Ranking seven arrangements of BH₂⁵⁺ at R = 0.6 bohr

Two electrons move in the continuum around fixed charges Z = 5, 1 and 1. In atomic units Ĥ is the sum of h = −∇²/2 − ΣZ/r for each electron and the Coulomb energies among the electrons and among the centres. With R = 0.6, the shapes are:
(a) H(1), B and H(2) lie on a line in that order, with spacing R (D∞h)
(b) B, H(1) and H(2) lie on a line in that order, with spacing R (C∞v)
(c) H(1) and H(2) are each a distance R from B, at an angle of 90° (C2v, in the yz plane)
(d) B and H(2) are each a distance R from H(1), at an angle of 90° (Cs)
(e) H(1) and H(2) are each a distance R from B, at an angle of 120° (C2v, in the yz plane)
(f) B and H(2) are each a distance R from H(1), at an angle of 120° (Cs)
(g) B, H(1) and H(2) form an equilateral triangle of side R (C2v, in the yz plane)
How are their lowest singlets and triplets ordered?

Bounds are rounded outwards (lower ones down, upper ones up). Widths come from the printed bounds.

Each shape's own Coulomb energy, and certified bounds on its lowest one-electron levels, are:

shape | centres' energy | lower bounds on the levels of h
(a) | 2·5/0.6 + 1/1.2 = 17.5 | 1σg −15.821, 1σu −6.233, 1πu −5.268
(b) | 1/0.6 + 5/0.6 + 5/1.2 ≈ 14.167 | 1σ −15.030, 2σ −6.360, 1π −4.972
(c) | 2·5/0.6 + 1/0.849 ≈ 17.845 | 1a₁ −15.854, 2a₁ −6.136, 1b₂ −5.890
(d) | 1/0.6 + 5/0.6 + 5/0.8485 ≈ 15.893 | 1a′ −15.384, 2a′ −6.531, 3a′ −5.354
(e) | 2·5/0.6 + 1/1.039 ≈ 17.629 | 1a₁ −15.835, 1b₂ −6.079, 2a₁ −5.786
(f) | 1/0.6 + 5/0.6 + 5/1.0392 ≈ 14.811 | 1a′ −15.162, 2a′ −6.448, 3a′ −5.136
(g) | 1/0.6 + 2·5/0.6 ≈ 18.333 | 1a₁ −15.878, 2a₁ −6.536, 1b₂ −5.655

The electrons' repulsion is positive, so filling those levels gives a lower bound, called bare. Bazley's bound restores part of the repulsion, by the Cauchy–Schwarz inequality 1/r₁₂ ≥ (Q r₁₂ Q)⁻¹ on a set Q of orbital pairs. Correlated Gaussians give the upper bound. If that lies below Bazley's bound ρ on the next level of the same symmetry (or a later one, if several are treated together), their residual, weighted by the inverse kinetic energy, gives a third lower bound (Temple and Lehmann). The lowest singlet has no node and so is totally symmetric, while for other spins the lower bounds are taken over every symmetry and Gaussians are tried in the likeliest. The leading configurations' weights are uncertified. Energies below include the centres' own, unrounded. Each enclosure's width is divided by the difference between the table's highest and lowest upper bounds, and braces group overlapping enclosures.

singlet | lowest found | bare | Bazley | best enclosure | width
(a) | ¹Σg⁺ (1σg)² 99% | −14.142 | −11.343 | [−11.1447645, −11.1447495] | 0.00060%
(b) | ¹Σ⁺ (1σ)² 98% | −15.894 | −13.122 | [−12.9260979, −12.9260585] | 0.0016%
(c) | ¹A₁ (1a₁)² 99% | −13.863 | −11.062 | [−10.8729235, −10.8728952] | 0.0011%
(d) | ¹A′ (1a′)² 99% | −14.876 | −12.113 | [−11.9098013, −11.9097859] | 0.00062%
(e) | ¹A₁ (1a₁)² 99% | −14.042 | −11.241 | [−11.0479273, −11.0478924] | 0.0014%
(f) | ¹A′ (1a′)² 98% | −15.513 | −12.740 | [−12.5468202, −12.5467345] | 0.0035%
(g) | ¹A₁ (1a₁)² 99% | −13.423 | −10.630 | [−10.4442997, −10.4442668] | 0.0013%

So (b) < (f) < (d) < (a) < (e) < (c) < (g), with (b) the lowest of these by at least 0.3792383. Of 21 comparisons with the upper bounds, the bare bounds settle 0, Bazley's 19 and the best 21. Without the centres' energy the order is (g) < (c) < (e) < (a) < (d) < (f) < (b).

triplet | lowest found | bare | Bazley | best enclosure | width
(a) | ³Σu⁺ 1σg 1σu 99% | −4.554 | −3.251 | [−3.234188, −3.234037] | 0.0046%
(b) | ³Σ⁺ 1σ 2σ 98% | −7.224 | −6.065 | [−6.053188, −6.052933] | 0.0078%
(c) | ³A₁ 1a₁ 2a₁ 98% | −4.145 | −2.892 | [−2.875521, −2.875097] | 0.013%
(d) | ³A′ 1a′ 2a′ 99% | −6.023 | −4.798 | [−4.78302, −4.78197] | 0.032%
(e) | ³B₂ 1a₁ 1b₂ 99% | −4.286 | −2.993 | [−2.9764204, −2.9763280] | 0.0028%
(f) | ³A′ 1a′ 2a′ 98% | −6.799 | −5.613 | [−5.601989, −5.601203] | 0.024%
(g) | ³A₁ 1a₁ 2a₁ 99% | −4.081 | −2.792 | [−2.776195, −2.775896] | 0.0091%

So (b) < (f) < (d) < (a) < (e) < (c) < (g), with (b) the lowest of these by at least 0.450944. Of 21 comparisons with the upper bounds, the bare bounds settle 13, Bazley's 21 and the best 21. Without the centres' energy the order is (g) < (a) < (c) < (d) < (e) < (f) < (b).